Testing twelve moments of five fermion modes

The c are fermion operators, and n = c†c. Does any state have these means?
  (a) ⟨n₁⟩ = 0.85, ⟨n₂⟩ = 0.35, ⟨n₃⟩ = 0.5, ⟨n₄⟩ = 0.55, ⟨n₁n₂⟩ = 0.05, ⟨n₁n₃⟩ = 0.3, ⟨n₄n₅⟩ = 0.1, ⟨c†₁c₂⟩ = −0.1, ⟨n₂c†₁c₃⟩ = 0.2, ⟨n₂c†₄c₅⟩ = 0.2, ⟨c†₁c†₄c₅c₃⟩ = −0.2, ⟨c†₁c†₅c₄c₂⟩ = −0.2
  (b) ⟨n₁⟩ = 0.56, ⟨n₂⟩ = 0.56, ⟨n₃⟩ = 0.28, ⟨n₄⟩ = 0.6, ⟨n₁n₂⟩ = 0.06, ⟨n₁n₃⟩ = 0, ⟨n₄n₅⟩ = 0.06, ⟨c†₁c₂⟩ = 0.2, ⟨n₂c†₁c₃⟩ = −0.1, ⟨n₂c†₄c₅⟩ = −0.12, ⟨c†₁c†₄c₅c₃⟩ = −0.06, ⟨c†₁c†₅c₄c₂⟩ = 0.46
  (c) ⟨n₁⟩ = 0.55, ⟨n₂⟩ = 0.65, ⟨n₃⟩ = 0.5, ⟨n₄⟩ = 0.9, ⟨n₁n₂⟩ = 0.1, ⟨n₁n₃⟩ = 0.45, ⟨n₄n₅⟩ = 0.2, ⟨c†₁c₂⟩ = −0.4, ⟨n₂c†₁c₃⟩ = −0.15, ⟨n₂c†₄c₅⟩ = 0.05, ⟨c†₁c†₄c₅c₃⟩ = −0.1, ⟨c†₁c†₅c₄c₂⟩ = −0.25
  (d) ⟨n₁⟩ = 0.44, ⟨n₂⟩ = 0.52, ⟨n₃⟩ = 0.48, ⟨n₄⟩ = 0.62, ⟨n₁n₂⟩ = 0.28, ⟨n₁n₃⟩ = 0, ⟨n₄n₅⟩ = 0.28, ⟨c†₁c₂⟩ = −0.14, ⟨n₂c†₁c₃⟩ = −0.26, ⟨n₂c†₄c₅⟩ = 0.24, ⟨c†₁c†₄c₅c₃⟩ = −0.02, ⟨c†₁c†₅c₄c₂⟩ = 0.2

(a) For A = x₁·c†₁c₃ + x₂·c†₂c₁ + x₃·n₂ + x₄·c†₅c₄ with real x, every state has ⟨A†A⟩ = xᵀMx ≥ 0 (the G condition). Here Mᵢⱼ is the real part of ⟨Oᵢ†Oⱼ⟩, for the operators O in A. The given means are real, so the adjoint of each operator has the same mean:
  M₁₁ = ⟨n₃⟩ − ⟨n₁n₃⟩; M₁₂ = 0; M₁₃ = ⟨n₂c†₁c₃⟩; M₁₄ = ⟨c†₁c†₄c₅c₃⟩
  M₂₂ = ⟨n₁⟩ − ⟨n₁n₂⟩; M₂₃ = ⟨c†₁c₂⟩; M₂₄ = ⟨c†₁c†₅c₄c₂⟩
  M₃₃ = ⟨n₂⟩; M₃₄ = ⟨n₂c†₄c₅⟩
  M₄₄ = ⟨n₄⟩ − ⟨n₄n₅⟩
With the given numbers, M = [[0.2, 0, 0.2, −0.2], [0, 0.8, −0.1, −0.2], [0.2, −0.1, 0.35, 0.2], [−0.2, −0.2, 0.2, 0.45]]. No principal 2 × 2 minor is negative. Completing squares,
  20xᵀMx = 4(x₁ + x₃ − x₄)² + (1/3)(−2x₂ + 3x₃ + 8x₄)² + (4/33)(11x₂ + x₄)² − (181/11)x₄².

The squared forms are independent, so a negative coefficient makes xᵀMx negative for some x, and no state has these means. For example, A = −n₂ + c†₁c₃ + c†₅c₄ demands ⟨n₂⟩ + ⟨n₃⟩ + ⟨n₄⟩ − ⟨n₁n₃⟩ − ⟨n₄n₅⟩ − 2⟨n₂c†₁c₃⟩ − 2⟨n₂c†₄c₅⟩ + 2⟨c†₁c†₄c₅c₃⟩ ≥ 0, but 0.35 + 0.5 + 0.55 − 0.3 − 0.1 − 2·0.2 − 2·0.2 + 2·(−0.2) = −0.2.

(b) With the given numbers, M = [[0.28, 0, −0.1, −0.06], [0, 0.5, 0.2, 0.46], [−0.1, 0.2, 0.56, −0.12], [−0.06, 0.46, −0.12, 0.54]]. Completing squares,
  50xᵀMx = (1/14)(14x₁ − 5x₃ − 3x₄)² + (1/25)(25x₂ + 10x₃ + 23x₄)² + (17/37450)(−335x₃ + 107x₄)² − (3074/107)x₃².

No state has these means: A = n₂ + c†₁c₃ − 2c†₂c₁ + 2c†₅c₄ demands 4⟨n₁⟩ + ⟨n₂⟩ + ⟨n₃⟩ + 4⟨n₄⟩ − 4⟨c†₁c₂⟩ − 4⟨n₁n₂⟩ − ⟨n₁n₃⟩ − 4⟨n₄n₅⟩ + 2⟨n₂c†₁c₃⟩ + 4⟨n₂c†₄c₅⟩ + 4⟨c†₁c†₄c₅c₃⟩ − 8⟨c†₁c†₅c₄c₂⟩ ≥ 0, but 4·0.56 + 0.56 + 0.28 + 4·0.6 − 4·0.2 − 4·0.06 − 4·0.06 + 2·(−0.1) + 4·(−0.12) + 4·(−0.06) − 8·0.46 = −0.4.

(c) With the given numbers, M = [[0.05, 0, −0.15, −0.1], [0, 0.45, −0.4, −0.25], [−0.15, −0.4, 0.65, 0.05], [−0.1, −0.25, 0.05, 0.7]]. Completing squares,
  20xᵀMx = (x₁ − 3x₃ − 2x₄)² + (5/2)(−x₂ − x₃ + 2x₄)² + (3/2)(−7x₂ + x₃)² − 67x₂².

No state has these means: A = n₂ + 2c†₁c₃ + c†₂c₁ demands ⟨n₁⟩ + ⟨n₂⟩ + 4⟨n₃⟩ + 2⟨c†₁c₂⟩ − ⟨n₁n₂⟩ − 4⟨n₁n₃⟩ + 4⟨n₂c†₁c₃⟩ ≥ 0, but 0.55 + 0.65 + 4·0.5 + 2·(−0.4) − 0.1 − 4·0.45 + 4·(−0.15) = −0.1.

(d) With the given numbers, M = [[0.48, 0, −0.26, −0.02], [0, 0.16, −0.14, 0.2], [−0.26, −0.14, 0.52, 0.24], [−0.02, 0.2, 0.24, 0.34]]. Completing squares,
  50xᵀMx = (1/8)(8x₂ − 7x₃ + 10x₄)² + (1/72)(−4x₁ + 83x₃ + 18x₄)² + (1/7704)(428x₁ − 151x₃)² − (67423/856)x₃².

No state has these means: A = n₂ + c†₂c₁ − c†₅c₄ demands ⟨n₁⟩ + ⟨n₂⟩ + ⟨n₄⟩ + 2⟨c†₁c₂⟩ − ⟨n₁n₂⟩ − ⟨n₄n₅⟩ − 2⟨n₂c†₄c₅⟩ − 2⟨c†₁c†₅c₄c₂⟩ ≥ 0, but 0.44 + 0.52 + 0.62 + 2·(−0.14) − 0.28 − 0.28 − 2·0.24 − 2·0.2 = −0.14.